The 5fδ level of NaF¹⁹⁺ at R = 1 bohr

An electron in ℝ³ has H = −½Δ − 11/r_A − 9/r_B in atomic units, with A and B fixed 1 apart. In ξ = r_A+r_B and η = r_B−r_A, 5fδ has axial angular momentum m = 2, one node in ξ and one node in η. We enclose the 5fδ eigenvalue E.

Bounds are rounded outwards (lower ones down, upper ones up). Gaps and percentages come from the printed numbers, unless stated otherwise.

At R = 0 the level is the 5f state of charge 20, at −8. 4dδ and 5fδ never cross, so at large R they end at −121/32 (n = 4 on A) and −81/32 (n = 4 on B), 5fδ with parabolic numbers n₁ = 1, n₂ = 0.

With E = −2p², 2r_Ar_B(H−E) splits into
X = −∂(ξ²−1)∂ + 4/(ξ²−1) + p²(ξ²−1) − 20ξ on ξ > 1 and Y = −∂(1−η²)∂ + 4/(1−η²) + p²(1−η²) − 2η on |η| < 1.
Let α be X's second eigenvalue, and β Y's second. Both grow with p, and they cancel at the p of 5fδ. So any p and λ with α ≥ λ ≥ −β prove E ≥ −2p², and the reverse inequalities prove the reverse.

For a lower bound take p = 1.95 and λ = −14.4, and put ν = 20/2p = 200/39 and x = 3.9(ξ−1). Expand in Laguerre functions, f = x e^(−x/2) Σ cₖLₖ⁽²⁾(x), whose squared norms go as the binomials C(k+2,2). X is the diagonal 7.8(k+3/2) − ν(ν−1) − 20, plus D†D with D = x d/dx + x/2 − 161/39, minus 7.8/(x+7.8). D†D is a sum of squares that link neighbouring k. The last term is −1 plus more squares, since f²x/(x+7.8) is the minimum of (f−d)² + xd²/7.8 over a second series d with coefficients dₖ. Dropping the squares that reach k ≥ 4 can only lower X + 14.4. It leaves a diagonal tail ≥ 15.1 and this form, exact in the proof and rounded here:
−16.07c₀² − 24.81c₁² − 2.822c₂² + 73.30c₃² + (3.128c₀ + 3c₁)² + 3(2.128c₁ + 4c₂)² + 6(1.128c₂ + 5c₃)² + (c₀ − d₀)² + 3(c₁ − d₁)² + 6(c₂ − d₂)² + 10(c₃ − d₃)² + 0.3846(d₀ − d₁)² + 1.538(d₁ − d₂)² + 3.846(d₂ − d₃)².
Gaussian elimination, here and below on the exact form, gives the pivots 1.38 (d₀), −6.01 (c₀), 4.83 (d₁), 13.0 (c₁), 10.8 (d₂), 7.26 (c₂), 12.2 (d₃), 74.4 (c₃). Each negative one counts an eigenvalue under λ, and with one negative pivot, α ≥ −14.4.

On series Σ (2l+1)uₗPₗ⁽²⁾(η) of associated Legendre functions, Y − 14.4 has the form Σ C(l+2,4)[(2l+1)(l²+l−16.4)uₗ² + 2(l+3)(uₗ−uₗ₊₁)² + 3.8025(l+3)(l+4)(uₗ−uₗ₊₂)²/(2l+3)]. Dropping the squares that reach l ≥ 7 leaves a tail ≥ 39.6 and this symmetric 5×5 band matrix:
l | diagonal | to l+1 | to l+2 | pivot
2 | −25.70 | −10 | −16.30 | −25.7
3 | 4.725 | −60 | −88.73 | 8.62
4 | 1063 | −210 | −290.4 | 739
5 | 6095 | −560 | – | 4394
6 | 24146 | – | – | 23864
With one negative pivot, β ≥ 14.4 and E ≥ −2(1.95)² ≥ −7.605.

For an upper bound keep every square, but set the coefficients with k ≥ 4 or l ≥ 7 to zero, which can only raise α and β. At p = 1.94, λ = −14.53 and ν = 500/97, X + 14.53 gives
−16.25c₀² − 25.46c₁² − 4.354c₂² + 70.34c₃² + (3.155c₀ + 3c₁)² + 3(2.155c₁ + 4c₂)² + 6(1.155c₂ + 5c₃)² + 10(0.1546c₃)² + (c₀ − d₀)² + 3(c₁ − d₁)² + 6(c₂ − d₂)² + 10(c₃ − d₃)² + 0.3866(d₀ − d₁)² + 1.546(d₁ − d₂)² + 3.866(d₂ − d₃)² + 7.732d₃²,
with pivots 1.39 (d₀), −6.02 (c₀), 4.84 (d₁), 12.9 (c₁), 10.8 (d₂), 4.55 (c₂), 19.8 (d₃), −32.9 (c₃), so α < −14.53. Y − 14.53 gives Σ C(l+2,4)[(2l+1)(l²+l−16.53)uₗ² + 2(l+3)(uₗ−uₗ₊₁)² + 3.7636(l+3)(l+4)(uₗ−uₗ₊₂)²/(2l+3)]:
l | diagonal | to l+1 | to l+2 | pivot
2 | −26.52 | −10 | −16.13 | −26.5
3 | −0.7327 | −60 | −87.82 | 3.04
4 | 1042 | −210 | −287.4 | 94.9
5 | 6773 | −560 | – | −28733
6 | 26866 | – | – | 27214
With 2 negative pivots, β < 14.53 and E < −7.527.

Keeping N Laguerre and L Legendre terms, and tuning p, gives these bounds on E. The spreads are the distances between the two bounds on α, and on β, at the true p.
N | L | α spread | β spread | lower | upper | gap/(−E) | time
0 | 0 | – | – | −11.7 | none | – | 8 ms
3 | 3 | 0.3 | 2 | −8.38 | −7.47 | 12% | 10 ms
4 | 5 | 0.0002 | 0.005 | −7.5452 | −7.5436 | 0.021% | 9 ms
4 | 7 | 0.0002 | 2×10⁻⁶ | −7.543751 | −7.543690 | 0.00081% | 10 ms
5 | 7 | 2×10⁻⁶ | 2×10⁻⁶ | −7.5437235 | −7.5437222 | 1.7×10⁻⁵% | 9 ms
6 | 9 | 7×10⁻⁸ | 3×10⁻¹⁰ | −7.543722646 | −7.543722624 | 2.9×10⁻⁷% | 9 ms
The first row, with no squares, solves 10p + 10/p − 100/p² = 11. With long cuts but one whole group of squares omitted, the bound is −9.56 without D†D (27% too low), −8.41 without p²(1−η²) (11% too low), −8.16 without 2(1−η) (8.2% too low) and −7.65 without the differences of the dₖ (1.4% too low).

Uncertified, the eigenfunctions of X and Y for 5fδ have ⟨ξ⟩ = 2.431, ⟨ξ²⟩ = 7.240, ⟨η⟩ = −0.019 and ⟨η²⟩ = 0.344. So ⟨1/r_A⟩ = 2(2.431 − 0.019)/(7.240 − 0.344) = 0.700, ⟨1/r_B⟩ = 2(2.431 + 0.019)/(7.240 − 0.344) = 0.711. Their unrounded values give ⟨−½Δ⟩ = 6.55 and, by the virial theorem, dE/dR = 1.0.

Going through the components of 5f, cuts that reach a gap of 0.01% before rounding give:
level | ξ, η nodes | p | N | L | E
5fσ | 1, 3 | 2.3 | 4 | 8 | [−10.403, −10.402]
5fπ | 1, 2 | 2.1 | 4 | 7 | [−8.6274, −8.6269]
5fδ | 1, 1 | 1.9 | 4 | 6 | [−7.5438, −7.5436]
5fφ | 1, 0 | 1.8 | 4 | 4 | [−6.7655, −6.7649]
This proves 5fσ < 5fπ < 5fδ < 5fφ.